At which order in the interaction does each density-matrix bound fail? NaBr at 3 Å, (6e, 7o)

The bond is stretched from 2.50 to 3 Å. H is the Coulomb Hamiltonian of 6 electrons in the 7 active orbitals of a ¹A₁ CASSCF/cc-pVDZ solution, with 20 inner orbitals (11 a₁, 1 a₂, 4 b₁, 4 b₂) kept full. The orbitals listed are the canonical Hartree–Fock orbitals of this H. This finite model is defined by its integrals in double precision, and its lower bounds say nothing about the continuum.

Orbitals (C2v labels; outer means beyond the valence shells):
1 (a₁): Br 4pσ
2 (b₁), 3 (b₂): Br 4pπ
4 (a₁): outer Br dσ
5 (b₁), 6 (b₂): outer Br dπ
7 (a₁): outer Br dδ

The determinant Φ with occupations |2220000⟩ lies at −2734.3100 hartree. E is H's lowest singlet eigenvalue, in millihartree (mEh) from there, and −E will be called the correlation energy. Now let F be Φ's Fock operator and H(λ) = F + λ(H − F), with integrals again in double precision. E(λ) is its lowest singlet eigenvalue minus ⟨Φ|H(λ)|Φ⟩. How do the lower bounds on E(λ)/λ² depend on λ?

Energy bounds are rounded outwards (lower ones down, upper ones up). The gaps and percentages that follow come from the printed numbers.

⟨H⟩ is linear in the one- and two-electron density matrices (the moments), so its minimum under conditions that every state obeys is a lower bound, here certified in interval arithmetic. The minimizing moments are called the optimum. With annihilators a, occupations n = a†a and their total N, ⟨B†B⟩ ≥ 0 for any linear combination B of monomials aa (D), a†a† (Q) or a†a (G). For aaa (T1) or a†aa (T2), the three-electron terms cancel in ⟨B†B + BB†⟩ ≥ 0. The moments are spin-invariant, and obey the sum rules ⟨X(N − 6)⟩ = ⟨XS_z⟩ = 0 for X = 1 or a†a.

The orbital energies are −329, −301, −301, 722, 781, 781, 893 mEh. As λ → 0, E/λ² tends to the MP2 energy. In it, moving electrons i,j → a,b gives −c(x² + y² − xy)/Δ, with the repulsion integrals x = (i,a|j,b) and y = (i,b|j,a), the rise Δ in orbital energies, and c = 1, 2 or 4 orderings of the indices. The largest terms are:
1,2 → 4,5: (1,4|2,5) = −54 and (1,5|2,4) = 15, so −4×(54² + 15² + 54×15)/2133 = −7.4
1,3 → 4,6: (1,4|3,6) = 54 and (1,6|3,4) = −15, so −4×(54² + 15² + 54×15)/2133 = −7.4
1,1 → 4,4: (1,4|1,4) = 94, so −94²/2102 = −4.2
2,3 → 5,6: (2,5|3,6) = −52 and (2,6|3,5) = −10, so −4×(52² + 10² − 52×10)/2164 = −4.2
1,2 → 5,7: (1,5|2,7) = 50 and (1,7|2,5) = 11, so −4×(50² + 11² − 50×11)/2304 = −3.6
1,3 → 6,7: (1,6|3,7) = 50 and (1,7|3,6) = 11, so −4×(50² + 11² − 50×11)/2304 = −3.6
2,2 → 5,5: (2,5|2,5) = 73, so −73²/2164 = −2.5
From unrounded integrals, all terms add up to −47.57 (uncertified).

Bounds on E/λ², from above by the numerically exact full-CI state Ψ, with each gap as a share of that correlation energy. Pauli caps each spin orbital at one electron, and – was not solved.
λ | weight of Φ | upper | D+Pauli | DQ | DG | DQG | DQG+T1 | DQG+T1+T2
1/32 | 0.99998 | −47.782 | −2880 (5927%) | −216.3 (353%) | −56.36 (18%) | −54.70 (14%) | −49.081 (2.7%) | –
1/16 | 0.99991 | −47.995 | −1552 (3134%) | −217.8 (354%) | −56.66 (18%) | −54.97 (15%) | −49.301 (2.7%) | –
1/8 | 0.9996 | −48.4273 | −892 (1742%) | −220.8 (356%) | −57.27 (18%) | −55.53 (15%) | −49.748 (2.7%) | −48.4276 (0.00062%)
1/4 | 0.9985 | −49.3104 | −568 (1052%) | −227.2 (361%) | −58.54 (19%) | −56.68 (15%) | −50.674 (2.8%) | −49.3119 (0.0030%)
1/2 | 0.9938 | −51.1647 | −421 (723%) | −240.9 (371%) | −61.31 (20%) | −59.20 (16%) | −52.660 (2.9%) | −51.1755 (0.021%)
1 | 0.971 | −55.2951 | −382 (591%) | −273 (394%) | −67.86 (23%) | −65.27 (18%) | −57.277 (3.6%) | −55.3841 (0.16%)
2 | 0.839 | −66.337 | −423 (538%) | −340 (413%) | −86.5 (30%) | −83.90 (26%) | −71.17 (7.3%) | −67.278 (1.4%)
−1/2 | 0.9953 | −44.3882 | −1173 (2543%) | −194.2 (338%) | −51.81 (17%) | −50.61 (14%) | −45.674 (2.9%) | −44.3933 (0.011%)
−1 | 0.984 | −41.5415 | −736 (1672%) | −178.2 (329%) | −48.34 (16%) | −47.47 (14%) | −42.950 (3.4%) | −41.5678 (0.063%)
seconds at λ = 1 | – | – | 0.06 | 0.08 | 0.1 | 0.2 | 0.3 | 1.2

If a gap in E goes as λᵖ, then doubling λ multiplies the gap in E/λ² by 2ᵖ⁻².
conditions | λ | p
D+Pauli | 1/32 to 1/16 | 2 + log₂(1504.005/2832.218) = 1.1
DQ | 1/32 to 1/16 | 2 + log₂(169.805/168.518) = 2.0
DG | 1/32 to 1/16 | 2 + log₂(8.665/8.578) = 2.0
DQG | 1/32 to 1/16 | 2 + log₂(6.975/6.918) = 2.0
DQG+T1 | 1/32 to 1/16 | 2 + log₂(1.306/1.299) = 2.0
DQG+T1+T2 | 1/2 to 1 | 2 + log₂(0.0890/0.0108) = 5.0
To judge by these couplings: D+Pauli fails already at first order; DQ, DG, DQG and DQG+T1 get the second-order (MP2) term wrong; DQG+T1+T2 has an error that falls much faster than λ².

An eigenvalue is the least value of a condition's mean square over B with coefficients of norm 1. These are uncertified, like the moments below (– if above −10⁻⁵).
λ | 1/8 | 1/4 | 1/2 | 1 | 2 | −1/2 | −1
G at the DQ optimum | −0.0082 | −0.034 | −0.14 | −0.50 | −1.3 | −0.091 | −0.26
T1 at the DQG optimum | −0.00004 | −0.00019 | −0.00093 | −0.0050 | −0.047 | −0.00042 | −0.0013
T2 at the DQG optimum | −0.00007 | −0.00034 | −0.0017 | −0.0093 | −0.070 | −0.00074 | −0.0023

At λ = 1/4, the DQ optimum violates G, for example on orbitals 1 [Br 4pσ] and 2 [Br 4pπ]. Take B₁ = a†₂↓a₁↓ and B₂ = a†₁↑a₂↑.
rounded mean of | Ψ | DQ
B₁†B₁ = n₁↓(1−n₂↓) = n₁↓ − n₁↓n₂↓ | 0.0003 | 0.0000
B₂†B₂ = (1−n₁↑)n₂↑ = n₂↑ − n₁↑n₂↑ | 0.0005 | −0.0004
B₁†B₂ = a†₁↓a₂↓a†₁↑a₂↑ = a†₁↑a†₁↓a₂↓a₂↑ | 0.0001 | 0.0022
The last column's −0.0004 for B₂ is already impossible, and the cross term makes it worse. For B = B₁ − B₂, ⟨B†B⟩ = 0.0000 − 0.0004 − 2×0.0022 = −0.0048, against 0.0006 in Ψ.

At λ = 1/4, the DQG optimum violates T1, for example on orbitals 2 [Br 4pπ], 4 [outer Br dσ], 5 [outer Br dπ] and 7 [outer Br dδ]. Take B₁ = a₅↑a₄↑a₂↑ and B₂ = a₇↑a₅↑a₂↑ (braces are anticommutators).
rounded mean of | Ψ | DQG
{B₁†, B₁} = n₂↑n₄↑n₅↑ + (1−n₂↑)(1−n₄↑)(1−n₅↑) = 1 − n₂↑ − n₄↑ − n₅↑ + n₂↑n₄↑ + n₂↑n₅↑ + n₄↑n₅↑ | 0.00012 | 0.00012
{B₂†, B₂} = n₂↑n₅↑n₇↑ + (1−n₂↑)(1−n₅↑)(1−n₇↑) | 0.00004 | 0.00001
{B₁†, B₂} = −[n₂↑n₅↑ − (1−n₂↑)(1−n₅↑)]a†₄↑a₇↑ = (1 − n₂↑ − n₅↑)a†₄↑a₇↑ | 0.00006 | 0.00013
In the last column the cross term's size exceeds the Cauchy–Schwarz limit √(0.00012×0.00001) = 0.00003. For B = B₁ − B₂, ⟨B†B + BB†⟩ = 0.00012 + 0.00001 − 2×0.00013 = −0.00013, against 0.00004 in Ψ.

At λ = 1/4, the DQG optimum violates T2, for example on orbitals 1 [Br 4pσ], 2 [Br 4pπ], 5 [outer Br dπ] and 7 [outer Br dδ]. Take B₁ = a†₇↓a₅↓a₂↑ and B₂ = a†₇↓a₇↑a₁↓.
rounded mean of | Ψ | DQG
{B₁†, B₁} = n₂↑n₅↓(1−n₇↓) + (1−n₂↑)(1−n₅↓)n₇↓ = n₇↓ + n₂↑n₅↓ − n₂↑n₇↓ − n₅↓n₇↓ | 0.00033 | 0.00031
{B₂†, B₂} = n₁↓n₇↑(1−n₇↓) + (1−n₁↓)(1−n₇↑)n₇↓ | 0.00012 | 0.00000
{B₁†, B₂} = [(1−n₇↓) + n₇↓]a†₂↑a†₅↓a₇↑a₁↓ = a†₂↑a†₅↓a₇↑a₁↓ | −0.00011 | −0.00016
In the last column B₂ has a mean square of about zero, which by Cauchy–Schwarz leaves no room for such a cross term. For B = B₁ + 2B₂, ⟨B†B + BB†⟩ = 0.00031 + 4×0.00000 − 4×0.00016 = −0.00033, against 0.00037 in Ψ.

At λ = 2, the DQ optimum violates G, for example on orbital 1 [Br 4pσ]. For B = a†₁↑a₁↓, B†B = (1−n₁↑)n₁↓ = n₁↓ − n₁↑n₁↓ has the mean 0.025 in Ψ, but −0.227 in that optimum.

At λ = −1, the DG optimum violates Q, for example on orbitals 1 [Br 4pσ], 2 [Br 4pπ], 4 [outer Br dσ] and 5 [outer Br dπ]. Take B₁ = a†₅↑a†₅↓, B₂ = a†₄↑a†₄↓, B₃ = a†₁↑a†₁↓ and B₄ = a†₂↑a†₂↓.
rounded mean of | Ψ | DG
B₁†B₁ = (1−n₅↑)(1−n₅↓) = 1 − n₅↑ − n₅↓ + n₅↑n₅↓ | 0.9928 | 0.9929
B₂†B₂ = (1−n₄↑)(1−n₄↓) = 1 − n₄↑ − n₄↓ + n₄↑n₄↓ | 0.9917 | 0.9927
B₃†B₃ = (1−n₁↑)(1−n₁↓) = 1 − n₁↑ − n₁↓ + n₁↑n₁↓ | 0.0029 | 0.0045
B₄†B₄ = (1−n₂↑)(1−n₂↓) = 1 − n₂↑ − n₂↓ + n₂↑n₂↓ | 0.0020 | 0.0027
B₁†B₂ = a₅↓a₅↑a†₄↑a†₄↓ = a†₄↑a†₄↓a₅↓a₅↑ | 0.0014 | 0.0033
B₁†B₃ = a₅↓a₅↑a†₁↑a†₁↓ = a†₁↑a†₁↓a₅↓a₅↑ | 0.0260 | 0.0401
B₁†B₄ = a₅↓a₅↑a†₂↑a†₂↓ = a†₂↑a†₂↓a₅↓a₅↑ | 0.0290 | 0.0369
B₂†B₃ = a₄↓a₄↑a†₁↑a†₁↓ = a†₁↑a†₁↓a₄↓a₄↑ | 0.0384 | 0.0527
B₂†B₄ = a₄↓a₄↑a†₂↑a†₂↓ = a†₂↑a†₂↓a₄↓a₄↑ | 0.0119 | 0.0238
B₃†B₄ = a₁↓a₁↑a†₂↑a†₂↓ = a†₂↑a†₂↓a₁↓a₁↑ | 0.0014 | −0.0002
For B = B₁ + B₂ − 10B₃ − 9B₄, the last column gives ⟨B†B⟩ = 0.9929 + 0.9927 + 100×0.0045 + 81×0.0027 + 2×0.0033 − 20×0.0401 − 18×0.0369 − 20×0.0527 − 18×0.0238 − 180×0.0002 = −0.3237, against 0.6671 in Ψ.

The DQ gap is 17 times the DG gap with repulsion (λ = 1), and 20 times it with attraction (λ = −1).